Moment hierarchy for the spin-1/2 XY model in a field on the staggered dimer square lattice, J = (1, 0.5, 0.8), h = 1

Spins 1/2 with Pauli matrices X, Y, Z sit on the infinite staggered dimer square lattice. Its 2D cell has two sites (A1, A2), and A2(−1,1) is A2 shifted by (−1,1) cells. Each cell's four bonds form three symmetry classes:
class 1, J₁ = 1: A1–A2 (making dimers)
class 2, J₂ = 0.5: A1–A2(−1,1) (making dimers)
class 3, J₃ = 0.8: A1–A2(−1,0), A1–A2(0,1) (making chains)
H = Σ J (XᵢXⱼ + YᵢYⱼ) − h Σ Zᵢ counts each bond once, with h = 1. Bound the ground-state energy per site, e.

Bounds and proved ranges are rounded outwards (lower ends down, upper ends up), and a tiny safety margin can shift even round values. Gaps and percentages come from the printed numbers.

Let t₁, t₂, t₃ be the means of ⟨XX + YY⟩ over each class and m that of ⟨Z⟩ over the sites. Then e = 0.5 t₁ + 0.25 t₂ + 0.8 t₃ − m. Averaged over spin rotations about z, a bond has ⟨XX⟩ = ⟨YY⟩ = t/2. Squares give a first bound. Products are symmetrized, so that anticommuting strings cancel, and a string outside H is bounded by ±1.
Call A1 site 0 and A2, A2(−1,1), A2(−1,0), A2(0,1) sites 1 to 4, with T₁ = X₀X₁+Y₀Y₁, T₂ = X₀X₂+Y₀Y₂, T₃ = X₀X₃+X₀X₄+Y₀Y₃+Y₀Y₄ and T₄ = Z₀. For V = −2.66 − 0.5 T₁ − 0.25 T₂ − 0.4 T₃ + T₄,
  0 ≤ V² = 7.0756 + 2.66 T₁ + 1.33 T₂ + 2.128 T₃ − 5.32 T₄ + 0.25 T₁² + 0.25 T₁T₂ + 0.4 T₁T₃ − T₁T₄ + 0.0625 T₂² + 0.2 T₂T₃ − 0.5 T₂T₄ + 0.16 T₃² − 0.8 T₃T₄ + T₄².
On average T₁ = t₁, T₂ = t₂, T₃ = 2t₃, T₄ = m, T₁² ≤ 4, T₁T₂ ≤ 2, T₁T₃ ≤ 4, T₁T₄ = 0, T₂² ≤ 4, T₂T₃ ≤ 4, T₂T₄ = 0, T₃² ≤ 12, T₃T₄ = 0 and T₄² = 1, so 2.66 t₁ + 1.33 t₂ + 4.256 t₃ − 5.32 m ≥ −14.1456.
Multiplying by 0.188 gives e ≥ −2.65938 + R, with the remainder R = −0.00008 t₁ − 0.00004 t₂ − 0.00013 t₃ + 0.00016 m (rounded away from zero). Since t₁ ≤ 2, t₂ ≤ 2, t₃ ≤ 2 and m ≥ −1, R ≥ −0.00066. So e ≥ −2.6601.

Any state bounds e from above. These repeat a unit along the given cell vectors, perhaps with commuting or disjoint gates on top, so that interval arithmetic can evaluate them on the infinite lattice.
optimized unit | repeated by | e ≤
two unentangled spins | (1,0) (0,1) | −1.7112
two spins with 4 commuting gates exp(−iθSᶻSᶻ), one a bond, in local axes | (1,0) (0,1) | −1.8179
one 16-site cluster | (2,−2) (1,3) | −1.8043
one 16-site cluster joined by three 4-site gates | (2,2) (2,−2) | −1.8312

The matrix ⟨P†Q⟩ over any list of operators is positive semidefinite in every state. A ground state averaged over symmetries keeps its energy, so entries can be equated under translations and 4 point operations, and many vanish or coincide by spin symmetries and time reversal. Optimizing over the remaining entries, or moments, is a semidefinite program, whose dual certificate is verified in interval arithmetic. The list is centred on A1, with 1 included, and reach is the sum of an operator's sites' distances from the centre, in bonds. For example, with A1, A2, A2(−1,1), A2(−1,0) as sites 0 to 3, the matrix's real part includes
P \ Q | X₀ | X₁ | X₂ | iZ₀Y₂ | iZ₀Y₃
X₀ | 1 | (1/2)t₁ | (1/2)t₂ | (1/2)t₂ | (1/2)t₃
X₁ | (1/2)t₁ | 1 | ⟨X₁X₂⟩ | 0 | 0
X₂ | (1/2)t₂ | ⟨X₁X₂⟩ | 1 | −⟨Z₀Z₂⟩ | 0
iZ₀Y₂ | (1/2)t₂ | 0 | −⟨Z₀Z₂⟩ | 1 | ⟨Y₂Y₃⟩
iZ₀Y₃ | (1/2)t₃ | 0 | 0 | ⟨Y₂Y₃⟩ | 1

rung | operators added (how many) | moments | e ≥ | relative gap to −1.8312 | uncertified t₁, t₂, t₃, m | seconds
1 | X, Y, Z to reach 1 (15); H's own bond strings to reach 1 (8) | 20 | −2.2428 | 22% | −1.34, −1.26, −1.31, 0.21 | <0.1
2 | X, Y, Z to reach 3 (75); H's own bond strings to reach 3 (32) | 180 | −2.2428 | 22% | −1.34, −1.26, −1.30, 0.21 | <0.1
3 | other Pauli strings on bonds to reach 1 (28) | 284 | −1.9335 | 5.6% | −1.12, −1.00, −1.08, 0.26 | <0.1
4 | products of spins two steps apart to reach 2 (126) | 820 | −1.8990 | 3.7% | −1.13, −0.97, −1.05, 0.25 | 0.5
5 | three-spin products to reach 2 (162) | 1285 | −1.8927 | 3.4% | −1.12, −0.96, −1.05, 0.25 | 2
6 | X, Y, Z to reach 5 (183); H's own bond strings to reach 5 (72); other Pauli strings on bonds to reach 3 (112); three-spin products to reach 3 (486) | 5850 | −1.8709 | 2.2% | −1.10, −0.94, −1.03, 0.26 | 63
Three-spin products live on connected triples.

Starting from rung 5's −1.8927, each group of operators is either dropped or extended by one shell, and the extensions' gains were used to choose rung 6:
operators | e ≥ if dropped | next reach (how many) | moments | e ≥ if extended
X, Y, Z | −1.9089 | 4 (123) | 2123 | −1.8839
H's own bond strings | −1.8942 | 5 (72) | 1986 | −1.8922
other Pauli strings on bonds | −1.8949 | 3 (112) | 1873 | −1.8876
products of spins two steps apart | −1.9161 | not run | – | –
three-spin products | −1.8990 | 3 (486) | 2776 | −1.8856
Dropping products of spins two steps apart costs most, 0.0234 or 38% of that rung's gap. Of the extensions that were run, that of X, Y, Z gains most, 0.0088 or 14% of that rung's gap. Adding other Pauli strings on bonds gained 0.3093 at first, but only 0.0022 of that is lost by dropping them now.

Rung 6 raises the −2.6601 worked out above to −1.8709, with a separate certificate that isn't printed. So −1.8709 ≤ e ≤ −1.8312, which is 0.1200 to 0.1597 below the unentangled state's −1.7112. Diagonalizing 16 sites with periods (2,2) (2,−2) gives an uncertified −1.8854, which the lower bound rules out for the infinite lattice. Minimizing and maximizing a mean under rung 5 and e ≤ −1.8312 bounds it too.
symmetry-averaged mean | rung 6, uncertified | best trial state | proved range
t₁ | −1.098 | −1.069 | −1.389 to −0.829
t₂ | −0.944 | −0.883 | −1.220 to −0.658
t₃ | −1.030 | −1.004 | not run
m | 0.262 | 0.273 | 0.074 to 0.441
XX on A1–A1(1,0) (2 steps) | 0.445 | not run | 0.357 to 0.518
XX on A1–A1(1,1) (2 steps) | 0.428 | not run | 0.255 to 0.538
XX on A1–A2(1,0) (3 steps) | −0.418 | not run | −0.545 to −0.209
XX on A1–A2(−2,0) (3 steps) | −0.416 | not run | not run
XX on A1–A1(2,0) (4 steps) | 0.413 | not run | not run

At other values of h, rung 5 and a state with commuting gates, its repeating unit and angles chosen afresh for each row, give these bounds, beside the rung's uncertified means:
h | e ≥ | e ≤ | relative gap | t₁ | t₂ | t₃ | m | XX on A1–A1(1,0)
0.25 | −1.7754 | −1.6917 | 4.9% | −1.21 | −1.02 | −1.12 | 0.06 | 0.47
0.5 | −1.7985 | −1.7167 | 4.8% | −1.20 | −1.01 | −1.11 | 0.12 | 0.47
0.75 | −1.8375 | −1.7586 | 4.5% | −1.16 | −0.99 | −1.08 | 0.19 | 0.46
1.25 | −1.9650 | −1.8950 | 3.7% | −1.06 | −0.92 | −1.00 | 0.32 | 0.44
1.5 | −2.0550 | −1.9905 | 3.2% | −0.99 | −0.87 | −0.94 | 0.40 | 0.42
2 | −2.2914 | −2.2402 | 2.3% | −0.79 | −0.73 | −0.77 | 0.55 | 0.35